Completing the square for a quartic single well

(a) A particle on the line has H = −d²/dx² + V with V = 4x⁴ + 9x³ − 2x² + x/4 (ħ²/2m = 1). E₀ is its lowest energy. Bound E₀ from below by factorizing H, and from above by a trial state.
(b) As in (a), with V = 9x⁴ + 9x³ − 2x² + x/4.

Bounds are rounded outwards (lower ones down, upper ones up). Gaps, and the percentages by which bounds miss, come from the rounded numbers as printed.

(a) For real W(x), integrating ‖ψ′ + Wψ‖² by parts gives H = A†A + U, with A = d/dx + W and U = V + W′ − W². As A†A ≥ 0, E₀ ≥ inf U, and a number lies under U if the difference can be written with no negative term.

With W = ax², U = (4 − a²)x⁴ + 9x³ − 2x² + (2a + 1/4)x, and inf U is largest near a = −0.162. For W = −x²/4,
  W′ = −x/2 and W² = x⁴/16
  U = 63x⁴/16 + 9x³ − 2x² − x/4
  U + 52/3 = 63x⁴/16 + 9x³ − 2x² − x/4 + 52/3 = (63/16)(x² + 8x/7 − 4/3)² + (47/14)(x + 7/4)² + 5/96 ≥ 0
so E₀ ≥ −52/3 > −17.34.

With W = bx² + a, U = (4 − b²)x⁴ + 9x³ − (2ab + 2)x² + (2b + 1/4)x − a², and inf U is largest near a = 3.62 and b = −1.19. For W = 18/5 − 6x²/5,
  W′ = −12x/5 and W² = 36x⁴/25 − 216x²/25 + 324/25
  U = 64x⁴/25 + 9x³ + 166x²/25 − 43x/20 − 324/25
  U + 67/5 = (64/25)(x² + 225x/128 − 1/4)² + (1/112)(x + 28/5)² + 41x²/44800 ≥ 0
so E₀ ≥ −67/5 = −13.4.

Upper bound. The mean energy of any trial state is at least E₀. Take ψ = φ = e^(−5(x + 7/4)²/2), so that ψ′/φ = −5x − 35/4. Averaging over the normalized φ², x is Gaussian with mean −7/4 and variance 1/10, so ⟨x⟩ = −7/4, ⟨x²⟩ = 253/80, ⟨x³⟩ = −1883/320 and ⟨x⁴⟩ = 71977/6400. Then
  kinetic = ⟨25x² + 175x/2 + 1225/16⟩ = 1265/16 − 1225/8 + 1225/16 = 5/2
  potential = ⟨4x⁴ + 9x³ − 2x² + x/4⟩ = 71977/1600 − 16947/320 − 253/40 − 7/16 = −11789/800
and E₀ ≤ 5/2 − 11789/800 = −9789/800 < −12.23.

So −13.40 ≤ E₀ ≤ −12.23, a gap of 23% of the zero-point energy (5.12). Numerically (uncertified) E₀ ≈ −12.332. On the same scale the lower bounds −17.34 and −13.40 miss it by 98% and 21%, and the upper by 2.0%. In the numerical state, and for the last W, ⟨A†A⟩ makes up 6% of E₀ + 67/5 and ⟨U + 67/5⟩ the other 94%.

(b) With W = ax², U = (9 − a²)x⁴ + 9x³ − 2x² + (2a + 1/4)x, and inf U is largest near a = −1.18. For W = −x²,
  W′ = −2x and W² = x⁴
  U = 8x⁴ + 9x³ − 2x² − 7x/4
  U + 7/5 = 8x⁴ + 9x³ − 2x² − 7x/4 + 7/5 = 8(x² + 9x/16 − 1/3)² + (77/96)(x + 60/77)² + 167/6930 ≥ 0
so E₀ ≥ −7/5 = −1.4.

With W = bx² + a, U = (9 − b²)x⁴ + 9x³ − (2ab + 2)x² + (2b + 1/4)x − a², and inf U is largest near a = 0.411 and b = −1.24. For W = 1/2 − 5x²/4,
  W′ = −5x/2 and W² = 25x⁴/16 − 5x²/4 + 1/4
  U = 119x⁴/16 + 9x³ − 3x²/4 − 9x/4 − 1/4
  U + 3/4 = 119x⁴/16 + 9x³ − 3x²/4 − 9x/4 + 1/2 = (119/16)(x² + 72x/119 − 1/4)² + 937x²/3808 + 9/256 ≥ 0
so E₀ ≥ −3/4 = −0.75.

Upper bound. Take ψ = φ = e^(−3(x + 1/2)²/2), so that ψ′/φ = −3x − 3/2. Averaging over the normalized φ², x is Gaussian with mean −1/2 and variance 1/6, so ⟨x⟩ = −1/2, ⟨x²⟩ = 5/12, ⟨x³⟩ = −3/8 and ⟨x⁴⟩ = 19/48. Then
  kinetic = ⟨9x² + 9x + 9/4⟩ = 15/4 − 9/2 + 9/4 = 3/2
  potential = ⟨9x⁴ + 9x³ − 2x² + x/4⟩ = 57/16 − 27/8 − 5/6 − 1/8 = −37/48
and E₀ ≤ 3/2 − 37/48 = 35/48 < 0.73.

So −0.75 ≤ E₀ ≤ 0.73, a gap of 49% of the zero-point energy (3.05). Numerically (uncertified) E₀ ≈ 0.545. On the same scale the lower bounds −1.40 and −0.75 miss it by 64% and 42%, and the upper by 6.1%. In the numerical state, and for the last W, ⟨A†A⟩ makes up 35% of E₀ + 3/4 and ⟨U + 3/4⟩ the other 65%.